Forces and potentials from energy bounds for ¹A₁′, ³E′ and ¹E′ in B₃¹³⁺ (equilateral triangle, R = 1 bohr)

Two electrons move in the continuum around fixed nuclei: B(1), B(2) and B(3) form an equilateral triangle of side R, where R = 1. In atomic units Ĥ = h₁ + h₂ + 1/r₁₂, with h = −∇²/2 − 5/r_B(1) − 5/r_B(2) − 5/r_B(3). Energies omit the nuclear repulsion, 3·25/1 = 75. The point group is D3h, with B(1) at (0.58, 0, 0), B(2) at (−0.29, 0.50, 0) and B(3) at (−0.29, −0.50, 0). In each of the sectors ¹A₁′ (totally symmetric), ³E′ (transforming like x) and ¹E′, the levels are E₀ ≤ E₁ ≤ …, with each multiplet counted once. What does an enclosure of E₀ prove about the exact state?

Bounds are rounded outwards (lower ones and ρ down, upper ones up), and the factor 2λ + 2c − s is rounded up. Relative widths come from the printed numbers.

Certified lower bounds on the levels of h include −23.873 (1a₁′), −21.981 (1e′), −12.787 (2a₁′) and −12.046 (2e′). Their sums bound the levels of Ĥ, as the repulsion is positive. Bazley's projection, 1/r₁₂ ≥ (Q r₁₂ Q)⁻¹ with Q spanned by the pairs of 40 orbitals, restores part of it:

sector | some low configurations without repulsion | Bazley's E₀ ≥ | Bazley's E₁ ≥
¹A₁′ | (1a₁′)² −47.746, (1e′)² −43.962, 1a₁′ 2a₁′ −36.660 | −46.220 | −41.637
³E′ | 1a₁′ 1e′ −45.854, 1a₁′ 2e′ −35.919, 1e′ 2a₁′ −34.768 | −44.777 | −34.793
¹E′ | 1a₁′ 1e′ −45.854, (1e′)² −43.962, 1a₁′ 2e′ −35.919 | −44.061 | −41.998

A normalized ψ of K correlated Gaussians has λ = ⟨Ĥ⟩ and r = (Ĥ − λ)ψ. Even with half its kinetic energy, h is certified to stay above −42. So with T the electrons' kinetic energy and any s > 0, Ĥ + c ≥ (T + s)/2 for c = 84 + s/2. Given ρ ≤ E₁ and μ ≥ ⟨r|(Ĥ + c)⁻¹|r⟩, the weighted Temple inequality bounds λ − E₀ by ε = μ(ρ + c)/(ρ − λ). Where Bazley's bound on E₀ is closer, ε is the distance to that. The part χ of ψ orthogonal to the exact state lies above ρ and has ⟨χ|Ĥ − E₀|χ⟩ ≤ ε, so ‖χ‖² ≤ b = ε/(ρ − λ) and ⟨χ|T|χ⟩ ≤ τ = 2ε + (2λ + 2c − s)b. By hydrogen's inequality ⟨χ|1/r|χ⟩ ≤ ‖χ‖‖∇χ‖, its 1/r₁₂ is at most √(bτ), and its Σ1/r over both electrons twice that. For an operator A ≥ 0, √⟨A⟩ obeys the triangle inequality, so the exact mean lies between the two values (√⟨ψ|A|ψ⟩ ± √⟨χ|A|χ⟩)², once the larger is divided by 1 − b. Each step is rounded outwards, with μ covering the rounding of λ, and each ± has one more unit in its last digit for the rounding of the root before it. Each Σ1/r is averaged over equivalent centres.

¹A₁′ has ρ = −41.64, s = 20 and c = 94. Some smaller bases give:

K | λ | μ | ε | b | τ | √(T in ψ) ± √τ | exact T
16 | −46.147 | 0.0169 | 0.073 | 0.0162 | 1.38 | 4.41 ± 1.19 | [10, 32]
32 | −46.1542 | 0.00166 | 0.0193 | 0.00428 | 0.363 | 4.410 ± 0.604 | [14, 26]
64 | −46.15480 | 0.000130 | 0.00151 | 0.000335 | 0.0284 | 4.411 ± 0.170 | [17.9, 21.0]

At K = 128 (25 s), λ = −46.154850 and μ = 1.46×10⁻⁵. Rounding up, ε = 0.000170, b = 0.000170/4.514850 = 3.77×10⁻⁵, τ = 2·0.000170 + 75.70·3.77×10⁻⁵ = 0.00320 and √(bτ) = 0.000348.

A | mean in ψ | its root ± √(bound in χ) | exact mean | relative width
T | 19.45320 | 4.4106 ± 0.0567 | [18.9, 20.0] | 5.7%
1/r₁₂ | 1.41782 | 1.1907 ± 0.0188 | [1.373, 1.463] | 6.3%
Σ1/r_B(1) | 4.46839 | 2.1139 ± 0.0265 | [4.35, 4.59] | 5.4%

³E′ has ρ = −34.8, s = 20 and c = 94. Some smaller bases give:

K | λ | μ | ε | b | τ | √(T in ψ) ± √τ | exact T
32 | −44.7485 | 0.00262 | 0.0156 | 0.00157 | 0.155 | 4.915 ± 0.395 | [20.4, 28.3]
64 | −44.74954 | 0.000226 | 0.00135 | 0.000136 | 0.0134 | 4.915 ± 0.117 | [23.0, 25.4]
128 | −44.749627 | 2.54×10⁻⁵ | 0.000152 | 1.53×10⁻⁵ | 0.00151 | 4.9150 ± 0.0390 | [23.77, 24.55]

At K = 256 (100 s), λ = −44.7496355 and μ = 5.02×10⁻⁶. Rounding up, ε = 0.0000299, b = 0.0000299/9.9496355 = 3.01×10⁻⁶, τ = 2·0.0000299 + 78.51·3.01×10⁻⁶ = 0.000297 and √(bτ) = 2.99×10⁻⁵.

A | mean in ψ | its root ± √(bound in χ) | exact mean | relative width
T | 24.15740 | 4.9150 ± 0.0174 | [23.98, 24.33] | 1.4%
1/r₁₂ | 1.074558 | 1.03661 ± 0.00548 | [1.063, 1.086] | 2.1%
Σ1/r_B(1) | 4.665440 | 2.15996 ± 0.00775 | [4.632, 4.699] | 1.4%

¹E′ has ρ = −42, s = 20 and c = 94. Some smaller bases give:

K | λ | μ | ε | b | τ | √(T in ψ) ± √τ | exact T
32 | −43.974 | 0.00454 | 0.087 | 0.0441 | 3.71 | 4.98 ± 1.94 | [9, 51]
64 | −43.9758 | 0.000433 | 0.0114 | 0.00577 | 0.485 | 4.975 ± 0.698 | [18, 33]
128 | −43.97597 | 5.27×10⁻⁵ | 0.00139 | 0.000704 | 0.0592 | 4.975 ± 0.245 | [22.3, 27.3]

At K = 256 (100 s), λ = −43.975992 and μ = 9.21×10⁻⁶. Rounding up, ε = 0.000243, b = 0.000243/1.975992 = 0.000123, τ = 2·0.000243 + 80.05·0.000123 = 0.0104 and √(bτ) = 0.00114.

A | mean in ψ | its root ± √(bound in χ) | exact mean | relative width
T | 24.7501 | 4.975 ± 0.103 | [23.7, 25.8] | 8.5%
1/r₁₂ | 1.42622 | 1.1942 ± 0.0339 | [1.34, 1.51] | 12%
Σ1/r_B(1) | 4.67682 | 2.1626 ± 0.0479 | [4.47, 4.89] | 9.0%

The total energy E is E₀ ∈ [λ − ε, λ] plus the centres' own 75. The virial theorem gives the force on a uniform stretch, −R dE/dR = E + ⟨T⟩:

state | E | E + ⟨T⟩ | dE/dR | the frame tends to
¹A₁′ | [28.8449, 28.8452] | [47.7449, 48.8452] | [−48.9, −47.7] | expand
³E′ | [30.2503, 30.2504] | [54.2303, 54.5804] | [−54.59, −54.23] | expand
¹E′ | [31.0237, 31.0241] | [54.7237, 56.8241] | [−56.9, −54.7] | expand

The exact means are ordered (with chains of overlapping ones in braces) as follows.
T: ¹A₁′ < {¹E′, ³E′}
1/r₁₂: ³E′ < {¹E′, ¹A₁′}
Σ1/r_B(1): {¹A₁′, ¹E′, ³E′}, where ¹A₁′ lies below ³E′